What an optimal P, Q and G certificate looks like

Example 1: formaldonitrone with its N–O bond stretched to 1.45 Å, in 6-31G**

Formaldonitrone (CH₃NO, SMILES C=[NH+][O-]), with its N–O bond stretched from 1.24 to 1.45 Å. Its nuclei are fixed at these points, in Å:
C 0.154 −1.172 0
N −0.375 0.001 0
O 0.295 1.287 0
H4 1.225 −1.266 0
H5 −0.473 −2.042 0
H6 −1.413 0.036 0
We keep 18 electrons in 54 localized RHF/6-31G** orbitals, and freeze 6 core electrons. Filled in Hartree–Fock: 1 = σ(C–N), 2 = πz(C–N), 3 = σ(C–H4), 4 = σ(C–H5), 5 = σ(N–O), 6 = σ(N–H6), 7 = s(O), 8 = p(O), 9 = pz(O). Empty: 10 = σ*(C–N), 11 = πz*(C–N), 12 = σ*(C–H4), 13 = σ*(C–H5), 14 = σ*(N–O), 15 = σ*(N–H6). Outer (empty, and beyond the valence shells): 16–24 = s, px, py, pz, dxy, dyz, dz², dxz, dx²−y² on C; 25–33 = s, px, py, pz, dxy, dyz, dz², dxz, dx²−y² on N; 34–42 = s, px, py, pz, dxy, dyz, dz², dxz, dx²−y² on O; 43–46 = s, px, py, pz on H4; 47–50 = s, px, py, pz on H5; 51–54 = s, px, py, pz on H6.

H is the Hamiltonian in these orbitals, defined by its integrals rounded to doubles, and E₀ is its lowest singlet energy, in this finite basis and not the continuum. Energies are in millihartree, measured from the Hartree–Fock energy, rounded to −168.79086 hartree. Hartree–Fock means the solution that our iterations reach, which need not be the lowest. Bounds are proved, rounding errors included, and other numbers are only computed. The bounds are rounded outwards, and the windows between them come from the printed numbers. A solve can stop short of its optimum, usually by under 0.1 millihartree, so two solves of the same program can differ slightly.

A lower bound L comes from a semidefinite program that writes H − L as a sum of squares, plus terms that vanish at this electron number and spin. The P, Q and G conditions supply the squares O†O in which O is a sum of terms a_p a_q (P), of terms a†_p a†_q (Q), or of terms a†_p a_q and a constant (G).

An upper bound comes from a trial state, for which we try two or more choices of orbitals and starting point, suggested by a rough solve of a larger program that also has squares of cubic operators, and keep the most promising. Apart from the bound, we compute the state's second-order perturbation correction, from a random sample of its terms if there are too many to sum.

A selected-CI trial state of about 1 million determinants in localized orbitals gives E₀ ≤ −511.3, and second-order perturbation theory would lower its energy by 19.7. P, Q and G give E₀ ≥ −704.8, so the window between the bounds is 193.5 wide.

Each condition splits into blocks by the spin of O. Singlet P has the terms b(p,q) = (a_p↑ a_q↓ + a_q↑ a_p↓)/√2 and b(p,p) = a_p↑ a_p↓, and singlet Q has their adjoints. Singlet G has e(p,q) = (a†_p↑ a_q↑ + a†_p↓ a_q↓)/√2. For a triplet block we show one spin component, which carries the weight of all three. Every term of G has its Hartree–Fock mean subtracted. A block's weight is the sum of its squared coefficients, its rank counts its orthogonal squares that weigh over 1 millihartree, and its slack is the mean of its squares in the trial state. The slacks add up to the window, apart from rounding. A spin multiplet of squares counts once in the rank, and in full in the weight.
block | rank | weight | slack
singlet P | 1029 | 98000 | 28.50
triplet P | 850 | 200000 | 21.40
singlet Q | 26 | 2200 | 9.27
triplet Q | 3 | 330 | 1.46
singlet G | 401 | 110000 | 101.29
triplet G | 242 | 59000 | 31.54

Let Z be a block's Gram matrix, so that its squares sum to Σ Z_AB A†B over its terms A and B. A term's weight is Z_AA. Completing the square on A splits off Z_AA O†O, with O = Σ_B (Z_AB/Z_AA) B. The bound is tight only if O nearly annihilates the ground state. If Hartree–Fock dominates that state, O is built mostly of terms that annihilate Hartree–Fock, and uses the other terms X to cancel what correlation leaves. If X is nearly orthogonal to the rest of those, its best coefficient is about −Σ_B c_B ⟨X†B⟩/⟨X†X⟩, where the c_B are the coefficients of the terms that annihilate Hartree–Fock. Below, means are in the trial state, in thousandths.

Singlet P. Here are some of its heaviest terms.
term | orbitals | weight
b(49,49) | outer py(H5) | 700
b(53,53) | outer py(H6) | 700
b(45,45) | outer py(H4) | 690
b(44,44) | outer px(H4) | 690
b(50,50) | outer pz(H5) | 660
b(52,52) | outer px(H6) | 650
b(54,54) | outer pz(H6) | 640
b(49,48) | outer py(H5) and outer px(H5) | 550

Complete the square on b(49,49). The largest term of O that doesn't annihilate Hartree–Fock is X = b(4,4), for σ(C–H5), with ⟨X†X⟩ = 979. The largest that do are these.
term B | orbitals | coefficient | ⟨B†B⟩ | ⟨X†B⟩
b(49,49) | outer py(H5) | 1.00 | 0.17 | −13
b(47,13) | outer s(H5) and σ*(C–H5) | 0.27 | 0.067 | −7
b(49,13) | outer py(H5) and σ*(C–H5) | 0.25 | 0.019 | −3
b(47,47) | outer s(H5) | 0.24 | 0.52 | −22
b(48,48) | outer px(H5) | 0.23 | 0.21 | −14
b(13,13) | σ*(C–H5) | 0.20 | 5.6 | −72
These suggest −(−1.00·13 − 0.27·7 − 0.25·3 − 0.24·22 − 0.23·14 − 0.20·72)/979 = 0.039 for the coefficient of X, and the certificate has 0.055.
With only the terms that annihilate Hartree–Fock, ⟨O†O⟩ would be 2.1. With all its terms it is 0.14.

Complete the square on b(45,45). The largest term of O that doesn't annihilate Hartree–Fock is X = b(3,3), for σ(C–H4), with ⟨X†X⟩ = 980. The largest that do are these.
term B | orbitals | coefficient | ⟨B†B⟩ | ⟨X†B⟩
b(45,45) | outer py(H4) | 1.00 | 0.26 | −15
b(43,12) | outer s(H4) and σ*(C–H4) | 0.25 | 0.081 | −8
b(44,44) | outer px(H4) | 0.22 | 0.13 | −11
b(46,46) | outer pz(H4) | 0.20 | 0.28 | −16
b(12,12) | σ*(C–H4) | 0.20 | 5.6 | −72
These suggest −(−1.00·15 − 0.25·8 − 0.22·11 − 0.20·16 − 0.20·72)/980 = 0.038 for the coefficient of X, and the certificate has 0.054.
With only the terms that annihilate Hartree–Fock, ⟨O†O⟩ would be 2.0. With all its terms it is 0.13.

Triplet P. Here are some of its heaviest terms.
term | orbitals | weight
a44↑ a3↑ | outer px(H4) and σ(C–H4) | 3400
a52↑ a6↑ | outer px(H6) and σ(N–H6) | 3300
a49↑ a4↑ | outer py(H5) and σ(C–H5) | 3100
a48↑ a4↑ | outer px(H5) and σ(C–H5) | 2900
a46↑ a3↑ | outer pz(H4) and σ(C–H4) | 2800
a50↑ a4↑ | outer pz(H5) and σ(C–H5) | 2700
a45↑ a3↑ | outer py(H4) and σ(C–H4) | 2700
a54↑ a6↑ | outer pz(H6) and σ(N–H6) | 2500

Complete the square on a44↑ a3↑. Its largest terms are these.
term B | orbitals | coefficient | ⟨B†B⟩
a44↑ a3↑ | outer px(H4) and σ(C–H4) | 1.00 | 0.028
a44↑ a43↑ | outer px(H4) and outer s(H4) | −0.12 | under 0.001
a24↑ a3↑ | outer dx²−y²(C) and σ(C–H4) | 0.11 | 0.75
a43↑ a3↑ | outer s(H4) and σ(C–H4) | 0.10 | 0.087
a12↑ a3↑ | σ*(C–H4) and σ(C–H4) | 0.08 | 1.5
a44↑ a4↑ | outer px(H4) and σ(C–H5) | −0.07 | 0.33
a22↑ a3↑ | outer dz²(C) and σ(C–H4) | −0.07 | 0.86
With only the terms that annihilate Hartree–Fock, ⟨O†O⟩ would be 0.01. With all its terms it is 0.01.

Complete the square on a54↑ a6↑. Its largest terms are these.
term B | orbitals | coefficient | ⟨B†B⟩
a54↑ a6↑ | outer pz(H6) and σ(N–H6) | 1.00 | 0.11
a52↑ a2↑ | outer px(H6) and πz(C–N) | 0.16 | 0.28
a54↑ a5↑ | outer pz(H6) and σ(N–O) | −0.14 | 0.44
a54↑ a15↑ | outer pz(H6) and σ*(N–H6) | −0.13 | 0.028
a51↑ a2↑ | outer s(H6) and πz(C–N) | −0.11 | 0.70
a54↑ a8↑ | outer pz(H6) and p(O) | 0.11 | 0.46
a54↑ a1↑ | outer pz(H6) and σ(C–N) | −0.10 | 0.45
a32↑ a6↑ | outer dxz(N) and σ(N–H6) | 0.08 | 1.0
With only the terms that annihilate Hartree–Fock, ⟨O†O⟩ would be 0.02. With all its terms it is 0.02.

Singlet Q. Here are some of its heaviest terms.
term | orbitals | weight
b(1,1)† | σ(C–N) | 220
b(6,6)† | σ(N–H6) | 210
b(7,7)† | s(O) | 200
b(3,3)† | σ(C–H4) | 190
b(4,4)† | σ(C–H5) | 190
b(5,5)† | σ(N–O) | 150
b(8,7)† | p(O) and s(O) | 140
b(8,8)† | p(O) | 120

Complete the square on b(1,1)†. The largest term of O that doesn't annihilate Hartree–Fock is X = b(10,10)†, for σ*(C–N), with ⟨X†X⟩ = 980. The largest that do are these.
term B | orbitals | coefficient | ⟨B†B⟩ | ⟨X†B⟩
b(1,1)† | σ(C–N) | 1.00 | 4.8 | −49
b(2,2)† | πz(C–N) | 0.15 | 25.6 | −15
b(6,6)† | σ(N–H6) | 0.07 | 9.2 | −7
b(4,1)† | σ(C–H5) and σ(C–N) | −0.07 | 0.93 | 5
b(5,5)† | σ(N–O) | 0.06 | 11.0 | −6
These suggest −(−1.00·49 − 0.15·15 − 0.07·7 − 0.07·5 − 0.06·6)/980 = 0.054 for the coefficient of X, and the certificate has 0.070.
With only the terms that annihilate Hartree–Fock, ⟨O†O⟩ would be 7.5. With all its terms it is 4.4.

Triplet Q. Here are some of its heaviest terms.
term | orbitals | weight
a†14↑ a†5↑ | σ*(N–O) and σ(N–O) | 140
a†9↑ a†8↑ | pz(O) and p(O) | 110
a†11↑ a†2↑ | πz*(C–N) and πz(C–N) | 26
a†15↑ a†6↑ | σ*(N–H6) and σ(N–H6) | 11
a†10↑ a†1↑ | σ*(C–N) and σ(C–N) | 10

Complete the square on a†14↑ a†5↑. The largest term of O that doesn't annihilate Hartree–Fock is X = a†27↑ a†14↑, for outer py(N) and σ*(N–O), with ⟨X†X⟩ = 968. The largest that do are these.
term B | orbitals | coefficient | ⟨B†B⟩ | ⟨X†B⟩
a†14↑ a†5↑ | σ*(N–O) and σ(N–O) | 1.00 | 8.0 | −4
a†11↑ a†2↑ | πz*(C–N) and πz(C–N) | −0.33 | 10.7 | 0
a†15↑ a†6↑ | σ*(N–H6) and σ(N–H6) | 0.27 | 7.0 | 0
a†10↑ a†1↑ | σ*(C–N) and σ(C–N) | −0.23 | 6.9 | 0
a†11↑ a†9↑ | πz*(C–N) and pz(O) | −0.18 | 12.9 | 0
a†34↑ a†7↑ | outer s(O) and s(O) | 0.11 | 8.3 | 0
a†38↑ a†7↑ | outer dxy(O) and s(O) | −0.11 | 10.8 | 0
a†42↑ a†7↑ | outer dx²−y²(O) and s(O) | 0.09 | 10.8 | 0
These suggest −(−1.00·4)/968 = 0.004 for the coefficient of X, and the certificate has 0.007.
With only the terms that annihilate Hartree–Fock, ⟨O†O⟩ would be 8.8. With all its terms it is 8.8.

Singlet G. Here are some of its heaviest terms.
term | orbitals | weight
e(6,52) | outer px(H6) → σ(N–H6) | 1700
e(3,44) | outer px(H4) → σ(C–H4) | 1700
e(4,49) | outer py(H5) → σ(C–H5) | 1500
e(4,48) | outer px(H5) → σ(C–H5) | 1400
e(3,46) | outer pz(H4) → σ(C–H4) | 1300
e(4,50) | outer pz(H5) → σ(C–H5) | 1300
e(3,45) | outer py(H4) → σ(C–H4) | 1300
e(6,54) | outer pz(H6) → σ(N–H6) | 1300

Complete the square on e(6,52). The largest term of O that doesn't annihilate Hartree–Fock is X = e(15,6), for σ(N–H6) → σ*(N–H6), with ⟨X†X⟩ = 984. The largest that do are these.
term B | orbitals | coefficient | ⟨B†B⟩ | ⟨X†B⟩
e(6,52) | outer px(H6) → σ(N–H6) | 1.00 | 0.32 | 1
e(6,51) | outer s(H6) → σ(N–H6) | −0.15 | 0.85 | −9
e(2,54) | outer pz(H6) → πz(C–N) | 0.13 | 0.22 | 9
e(51,52) | outer px(H6) → outer s(H6) | −0.13 | 0.36 | 0
e(6,15) | σ*(N–H6) → σ(N–H6) | −0.11 | 11.4 | −75
e(15,51) | outer s(H6) → σ*(N–H6) | 0.10 | 0.89 | 2
These suggest −(1.00·1 + 0.15·9 + 0.13·9 + 0.11·75 + 0.10·2)/984 = −0.012 for the coefficient of X, and the certificate has −0.021.
With only the terms that annihilate Hartree–Fock, ⟨O†O⟩ would be 1.2. With all its terms it is 0.21.

Complete the square on e(6,54). The largest term of O that doesn't annihilate Hartree–Fock is X = e(54,6), for σ(N–H6) → outer pz(H6), with ⟨X†X⟩ = 984. The largest that do are these.
term B | orbitals | coefficient | ⟨B†B⟩ | ⟨X†B⟩
e(6,54) | outer pz(H6) → σ(N–H6) | 1.00 | 0.38 | −13
e(15,54) | outer pz(H6) → σ*(N–H6) | −0.14 | 0.44 | 0
e(2,26) | outer px(N) → πz(C–N) | −0.14 | 0.15 | 2
e(5,54) | outer pz(H6) → σ(N–O) | −0.14 | 0.037 | 1
e(2,51) | outer s(H6) → πz(C–N) | 0.10 | 0.12 | −2
e(1,54) | outer pz(H6) → σ(C–N) | −0.10 | 0.028 | 1
These suggest −(−1.00·13 − 0.14·2 − 0.14·1 − 0.10·2 − 0.10·1)/984 = 0.014 for the coefficient of X, and the certificate has 0.020.
With only the terms that annihilate Hartree–Fock, ⟨O†O⟩ would be 0.58. With all its terms it is 0.18.

Triplet G. Here are some of its heaviest terms.
term | orbitals | weight
a†3↓ a44↑ | outer px(H4) → σ(C–H4) | 1800
a†6↓ a52↑ | outer px(H6) → σ(N–H6) | 1800
a†4↓ a49↑ | outer py(H5) → σ(C–H5) | 1700
a†4↓ a48↑ | outer px(H5) → σ(C–H5) | 1500
a†3↓ a45↑ | outer py(H4) → σ(C–H4) | 1500
a†4↓ a50↑ | outer pz(H5) → σ(C–H5) | 1400
a†3↓ a46↑ | outer pz(H4) → σ(C–H4) | 1400
a†6↓ a54↑ | outer pz(H6) → σ(N–H6) | 1300

Complete the square on a†3↓ a44↑. The largest term of O that doesn't annihilate Hartree–Fock is X = a†44↓ a3↑, for σ(C–H4) → outer px(H4), with ⟨X†X⟩ = 985. The largest that do are these.
term B | orbitals | coefficient | ⟨B†B⟩ | ⟨X†B⟩
a†3↓ a44↑ | outer px(H4) → σ(C–H4) | 1.00 | 0.28 | 11
a†4↓ a45↑ | outer py(H4) → σ(C–H5) | 0.09 | 0.015 | 0
a†3↓ a22↑ | outer dz²(C) → σ(C–H4) | −0.08 | 0.26 | 3
a†2↓ a46↑ | outer pz(H4) → πz(C–N) | −0.08 | 0.030 | 0
a†4↓ a44↑ | outer px(H4) → σ(C–H5) | −0.07 | 0.014 | 0
a†4↓ a24↑ | outer dx²−y²(C) → σ(C–H5) | −0.07 | 0.29 | 0
a†3↓ a24↑ | outer dx²−y²(C) → σ(C–H4) | 0.06 | 0.29 | −5
These suggest −(1.00·11 − 0.08·3 − 0.06·5)/985 = −0.011 for the coefficient of X, and the certificate has −0.013.
With only the terms that annihilate Hartree–Fock, ⟨O†O⟩ would be 0.25. With all its terms it is 0.03.

Complete the square on a†4↓ a48↑. The largest term of O that doesn't annihilate Hartree–Fock is X = a†48↓ a4↑, for σ(C–H5) → outer px(H5), with ⟨X†X⟩ = 985. The largest that do are these.
term B | orbitals | coefficient | ⟨B†B⟩ | ⟨X†B⟩
a†4↓ a48↑ | outer px(H5) → σ(C–H5) | 1.00 | 0.38 | 14
a†4↓ a17↑ | outer px(C) → σ(C–H5) | −0.08 | 0.23 | 4
a†4↓ a49↑ | outer py(H5) → σ(C–H5) | 0.07 | 0.33 | −2
a†1↓ a48↑ | outer px(H5) → σ(C–N) | −0.07 | 0.0084 | −1
a†4↓ a45↑ | outer py(H4) → σ(C–H5) | −0.06 | 0.015 | 1
a†4↓ a18↑ | outer py(C) → σ(C–H5) | 0.05 | 0.25 | −1
a†4↓ a25↑ | outer s(N) → σ(C–H5) | −0.05 | 0.021 | 1
a†3↓ a20↑ | outer dxy(C) → σ(C–H4) | 0.05 | 0.30 | 1
These suggest −(1.00·14 − 0.08·4 − 0.07·2 + 0.07·1 − 0.06·1 − 0.05·1 − 0.05·1 + 0.05·1)/985 = −0.014 for the coefficient of X, and the certificate has −0.015.
With only the terms that annihilate Hartree–Fock, ⟨O†O⟩ would be 0.32. With all its terms it is 0.04.

Example 2: formaldonitrone with its C–H5 bond stretched to 2.35 Å, in def2-SVP

The definitions and methods carry over from above, with every symbol now referring to this example.

Formaldonitrone (CH₃NO, SMILES C=[NH+][O-]), with its C–H5 bond stretched from 1.07 to 2.35 Å. Its nuclei are fixed at these points, in Å:
C 0.217 −1.068 0
N −0.312 0.105 0
O 0.263 1.209 0
H4 1.288 −1.162 0
H5 −1.157 −2.975 0
H6 −1.35 0.14 0
We keep 18 electrons in 54 localized RHF/def2-SVP orbitals, and freeze 6 core electrons. Filled in Hartree–Fock: 1 = σ(C–N), 2 = πz(C–N), 3 = σ(C–H4), 4 = σ(C–H5), 5 = σ(N–O), 6 = σ(N–H6), 7 = s(O), 8 = p(O), 9 = pz(O). Empty: 10 = σ*(C–N), 11 = πz*(C–N–O), 12 = σ*(C–H4), 13 = σ*(C–H5), 14 = σ*(N–O), 15 = σ*(N–H6). Outer (empty, and beyond the valence shells): 16–24 = s, px, py, pz, dxy, dyz, dz², dxz, dx²−y² on C; 25–33 = s, px, py, pz, dxy, dyz, dz², dxz, dx²−y² on N; 34–42 = s, px, py, pz, dxy, dyz, dz², dxz, dx²−y² on O; 43–46 = s, px, py, pz on H4; 47–50 = s, px, py, pz on H5; 51–54 = s, px, py, pz on H6.

Energies are in millihartree, measured from the Hartree–Fock energy, rounded to −168.45427 hartree.

A selected-CI trial state of about 1 million determinants in localized orbitals gives E₀ ≤ −566.6, and second-order perturbation theory would lower its energy by 23.2. P, Q and G give E₀ ≥ −783.3, so the window between the bounds is 216.7 wide.

block | rank | weight | slack
singlet P | 1028 | 92000 | 32.07
triplet P | 851 | 200000 | 23.66
singlet Q | 28 | 2300 | 10.40
triplet Q | 4 | 270 | 1.15
singlet G | 412 | 110000 | 115.81
triplet G | 240 | 52000 | 33.49

Singlet P. Here are some of its heaviest terms.
term | orbitals | weight
b(50,50) | outer pz(H5) | 970
b(48,48) | outer px(H5) | 960
b(49,49) | outer py(H5) | 890
b(49,48) | outer py(H5) and outer px(H5) | 810
b(50,48) | outer pz(H5) and outer px(H5) | 790
b(50,49) | outer pz(H5) and outer py(H5) | 770
b(44,44) | outer px(H4) | 580
b(52,52) | outer px(H6) | 530

Complete the square on b(50,50). The largest term of O that doesn't annihilate Hartree–Fock is X = b(4,4), for σ(C–H5), with ⟨X†X⟩ = 818. The largest that do are these.
term B | orbitals | coefficient | ⟨B†B⟩ | ⟨X†B⟩
b(50,50) | outer pz(H5) | 1.00 | 0.044 | −6
b(47,13) | outer s(H5) and σ*(C–H5) | 0.26 | 0.16 | 10
b(47,4) | outer s(H5) and σ(C–H5) | −0.21 | 2.3 | −41
b(47,47) | outer s(H5) | 0.17 | 0.058 | −6
b(49,49) | outer py(H5) | 0.14 | 0.053 | −6
b(48,48) | outer px(H5) | 0.14 | 0.047 | −6
These suggest −(−1.00·6 + 0.26·10 + 0.21·41 − 0.17·6 − 0.14·6 − 0.14·6)/818 = −0.003 for the coefficient of X, and the certificate has 0.041.
With only the terms that annihilate Hartree–Fock, ⟨O†O⟩ would be 1.3. With all its terms it is 0.01.

Complete the square on b(50,49). Its largest terms are these.
term B | orbitals | coefficient | ⟨B†B⟩
b(50,49) | outer pz(H5) and outer py(H5) | 1.00 | under 0.001
b(50,13) | outer pz(H5) and σ*(C–H5) | 0.07 | 0.0044
b(50,48) | outer pz(H5) and outer px(H5) | −0.05 | under 0.001
With only the terms that annihilate Hartree–Fock, ⟨O†O⟩ would be 0.00. With all its terms it is 0.00.

Triplet P. Here are some of its heaviest terms.
term | orbitals | weight
a52↑ a6↑ | outer px(H6) and σ(N–H6) | 2600
a45↑ a3↑ | outer py(H4) and σ(C–H4) | 1800
a54↑ a6↑ | outer pz(H6) and σ(N–H6) | 1700
a50↑ a13↑ | outer pz(H5) and σ*(C–H5) | 1700
a53↑ a6↑ | outer py(H6) and σ(N–H6) | 1700
a50↑ a49↑ | outer pz(H5) and outer py(H5) | 1600
a50↑ a48↑ | outer pz(H5) and outer px(H5) | 1600
a42↑ a8↑ | outer dx²−y²(O) and p(O) | 1600

Complete the square on a52↑ a6↑. Its largest terms are these.
term B | orbitals | coefficient | ⟨B†B⟩
a52↑ a6↑ | outer px(H6) and σ(N–H6) | 1.00 | 0.052
a33↑ a6↑ | outer dx²−y²(N) and σ(N–H6) | −0.12 | 0.97
a31↑ a6↑ | outer dz²(N) and σ(N–H6) | 0.11 | 1.1
a52↑ a8↑ | outer px(H6) and p(O) | 0.10 | 0.33
a51↑ a6↑ | outer s(H6) and σ(N–H6) | −0.10 | 0.18
With only the terms that annihilate Hartree–Fock, ⟨O†O⟩ would be 0.02. With all its terms it is 0.02.

Complete the square on a42↑ a8↑. Its largest terms are these.
term B | orbitals | coefficient | ⟨B†B⟩
a42↑ a8↑ | outer dx²−y²(O) and p(O) | 1.00 | 0.62
a38↑ a7↑ | outer dxy(O) and s(O) | −0.34 | 1.1
a38↑ a5↑ | outer dxy(O) and σ(N–O) | 0.34 | 1.1
a40↑ a8↑ | outer dz²(O) and p(O) | −0.19 | 1.2
a40↑ a5↑ | outer dz²(O) and σ(N–O) | 0.16 | 1.4
a34↑ a8↑ | outer s(O) and p(O) | −0.12 | 3.3
a41↑ a9↑ | outer dxz(O) and pz(O) | −0.12 | 0.87
With only the terms that annihilate Hartree–Fock, ⟨O†O⟩ would be 0.34. With all its terms it is 0.34.

Singlet Q. Here are some of its heaviest terms.
term | orbitals | weight
b(5,5)† | σ(N–O) | 230
b(6,6)† | σ(N–H6) | 210
b(1,1)† | σ(C–N) | 190
b(7,7)† | s(O) | 170
b(3,3)† | σ(C–H4) | 160
b(8,8)† | p(O) | 130
b(8,7)† | p(O) and s(O) | 130
b(9,9)† | pz(O) | 110

Complete the square on b(5,5)†. The largest term of O that doesn't annihilate Hartree–Fock is X = b(14,14)†, for σ*(N–O), with ⟨X†X⟩ = 970. The largest that do are these.
term B | orbitals | coefficient | ⟨B†B⟩ | ⟨X†B⟩
b(5,5)† | σ(N–O) | 1.00 | 5.6 | −61
b(8,8)† | p(O) | 0.13 | 4.7 | −19
b(9,9)† | pz(O) | 0.12 | 16.6 | −16
b(7,5)† | s(O) and σ(N–O) | 0.10 | 1.5 | 16
b(7,7)† | s(O) | 0.10 | 3.5 | −22
b(9,2)† | pz(O) and πz(C–N) | 0.09 | 11.0 | −6
These suggest −(−1.00·61 − 0.13·19 − 0.12·16 + 0.10·16 − 0.10·22 − 0.09·6)/970 = 0.069 for the coefficient of X, and the certificate has 0.096.
With only the terms that annihilate Hartree–Fock, ⟨O†O⟩ would be 8.2. With all its terms it is 4.1.

Triplet Q. Here are some of its heaviest terms.
term | orbitals | weight
a†9↑ a†8↑ | pz(O) and p(O) | 91
a†14↑ a†5↑ | σ*(N–O) and σ(N–O) | 71
a†11↑ a†2↑ | πz*(C–N–O) and πz(C–N) | 30
a†13↑ a†4↑ | σ*(C–H5) and σ(C–H5) | 16
a†11↑ a†9↑ | πz*(C–N–O) and pz(O) | 13
a†10↑ a†1↑ | σ*(C–N) and σ(C–N) | 13
a†15↑ a†6↑ | σ*(N–H6) and σ(N–H6) | 12

Complete the square on a†9↑ a†8↑. The largest term of O that doesn't annihilate Hartree–Fock is X = a†13↑ a†11↑, for σ*(C–H5) and πz*(C–N–O), with ⟨X†X⟩ = 781. The largest that do are these.
term B | orbitals | coefficient | ⟨B†B⟩ | ⟨X†B⟩
a†9↑ a†8↑ | pz(O) and p(O) | 1.00 | 2.0 | 10
a†8↑ a†2↑ | p(O) and πz(C–N) | 0.17 | 0.63 | 6
a†11↑ a†1↑ | πz*(C–N–O) and σ(C–N) | −0.06 | 11.9 | −2
a†2↑ a†1↑ | πz(C–N) and σ(C–N) | 0.06 | 1.6 | 3
a†6↑ a†2↑ | σ(N–H6) and πz(C–N) | 0.06 | 1.4 | −4
a†11↑ a†8↑ | πz*(C–N–O) and p(O) | 0.05 | 13.9 | −12
a†11↑ a†6↑ | πz*(C–N–O) and σ(N–H6) | 0.04 | 13.9 | −1
These suggest −(1.00·10 + 0.17·6 + 0.06·2 + 0.06·3 − 0.06·4 − 0.05·12 − 0.04·1)/781 = −0.013 for the coefficient of X, and the certificate has −0.035.
With only the terms that annihilate Hartree–Fock, ⟨O†O⟩ would be 2.6. With all its terms it is 1.6.

Singlet G. Here are some of its heaviest terms.
term | orbitals | weight
e(6,52) | outer px(H6) → σ(N–H6) | 1400
e(3,44) | outer px(H4) → σ(C–H4) | 1300
e(6,54) | outer pz(H6) → σ(N–H6) | 950
e(6,53) | outer py(H6) → σ(N–H6) | 930
e(3,45) | outer py(H4) → σ(C–H4) | 930
e(3,46) | outer pz(H4) → σ(C–H4) | 910
e(8,42) | outer dx²−y²(O) → p(O) | 850
e(9,40) | outer dz²(O) → pz(O) | 830

Complete the square on e(6,52). The largest term of O that doesn't annihilate Hartree–Fock is X = e(15,6), for σ(N–H6) → σ*(N–H6), with ⟨X†X⟩ = 983. The largest that do are these.
term B | orbitals | coefficient | ⟨B†B⟩ | ⟨X†B⟩
e(6,52) | outer px(H6) → σ(N–H6) | 1.00 | 0.38 | 2
e(6,51) | outer s(H6) → σ(N–H6) | −0.16 | 0.71 | −12
e(6,15) | σ*(N–H6) → σ(N–H6) | −0.15 | 11.4 | −75
e(2,54) | outer pz(H6) → πz(C–N) | 0.13 | 0.34 | 11
e(51,52) | outer px(H6) → outer s(H6) | −0.11 | 0.40 | 0
e(15,51) | outer s(H6) → σ*(N–H6) | 0.10 | 0.92 | 4
These suggest −(1.00·2 + 0.16·12 + 0.15·75 + 0.13·11 + 0.10·4)/983 = −0.017 for the coefficient of X, and the certificate has −0.029.
With only the terms that annihilate Hartree–Fock, ⟨O†O⟩ would be 1.8. With all its terms it is 0.35.

Complete the square on e(8,42). The largest term of O that doesn't annihilate Hartree–Fock is X = e(42,8), for p(O) → outer dx²−y²(O), with ⟨X†X⟩ = 984. The largest that do are these.
term B | orbitals | coefficient | ⟨B†B⟩ | ⟨X†B⟩
e(8,42) | outer dx²−y²(O) → p(O) | 1.00 | 1.6 | −15
e(9,41) | outer dxz(O) → pz(O) | 0.59 | 1.3 | −15
e(5,38) | outer dxy(O) → σ(N–O) | −0.55 | 0.70 | 14
e(7,38) | outer dxy(O) → s(O) | 0.49 | 0.45 | −11
e(14,38) | outer dxy(O) → σ*(N–O) | 0.26 | 1.7 | −1
These suggest −(−1.00·15 − 0.59·15 − 0.55·14 − 0.49·11 − 0.26·1)/984 = 0.038 for the coefficient of X, and the certificate has 0.064.
With only the terms that annihilate Hartree–Fock, ⟨O†O⟩ would be 12.1. With all its terms it is 2.9.

Triplet G. Here are some of its heaviest terms.
term | orbitals | weight
a†6↓ a52↑ | outer px(H6) → σ(N–H6) | 1400
a†3↓ a44↑ | outer px(H4) → σ(C–H4) | 1300
a†3↓ a46↑ | outer pz(H4) → σ(C–H4) | 940
a†3↓ a45↑ | outer py(H4) → σ(C–H4) | 930
a†6↓ a54↑ | outer pz(H6) → σ(N–H6) | 880
a†6↓ a53↑ | outer py(H6) → σ(N–H6) | 860
a†9↓ a40↑ | outer dz²(O) → pz(O) | 600
a†8↓ a38↑ | outer dxy(O) → p(O) | 550

Complete the square on a†6↓ a52↑. The largest term of O that doesn't annihilate Hartree–Fock is X = a†52↓ a6↑, for σ(N–H6) → outer px(H6), with ⟨X†X⟩ = 984. The largest that do are these.
term B | orbitals | coefficient | ⟨B†B⟩ | ⟨X†B⟩
a†6↓ a52↑ | outer px(H6) → σ(N–H6) | 1.00 | 0.23 | 11
a†2↓ a54↑ | outer pz(H6) → πz(C–N) | 0.11 | 0.066 | 1
a†6↓ a31↑ | outer dz²(N) → σ(N–H6) | 0.09 | 0.25 | −3
a†8↓ a52↑ | outer px(H6) → p(O) | 0.08 | 0.0086 | 1
a†6↓ a26↑ | outer px(N) → σ(N–H6) | 0.08 | 0.21 | 1
a†52↓ a52↑ | outer px(H6) | 0.08 | 0.23 | −4
a†15↓ a52↑ | outer px(H6) → σ*(N–H6) | 0.07 | 0.33 | 0
These suggest −(1.00·11 + 0.11·1 − 0.09·3 + 0.08·1 + 0.08·1 − 0.08·4)/984 = −0.011 for the coefficient of X, and the certificate has −0.014.
With only the terms that annihilate Hartree–Fock, ⟨O†O⟩ would be 0.28. With all its terms it is 0.08.

Complete the square on a†9↓ a40↑. The largest term of O that doesn't annihilate Hartree–Fock is X = a†11↓ a7↑, for s(O) → πz*(C–N–O), with ⟨X†X⟩ = 926. The largest that do are these.
term B | orbitals | coefficient | ⟨B†B⟩ | ⟨X†B⟩
a†9↓ a40↑ | outer dz²(O) → pz(O) | 1.00 | 0.43 | 5
a†8↓ a41↑ | outer dxz(O) → p(O) | 0.86 | 0.45 | 5
a†5↓ a39↑ | outer dyz(O) → σ(N–O) | −0.48 | 0.16 | −1
a†8↓ a39↑ | outer dyz(O) → p(O) | −0.41 | 0.26 | −2
a†7↓ a39↑ | outer dyz(O) → s(O) | 0.40 | 0.43 | 6
These suggest −(1.00·5 + 0.86·5 + 0.48·1 + 0.41·2 + 0.40·6)/926 = −0.014 for the coefficient of X, and the certificate has −0.040.
With only the terms that annihilate Hartree–Fock, ⟨O†O⟩ would be 2.1. With all its terms it is 1.9.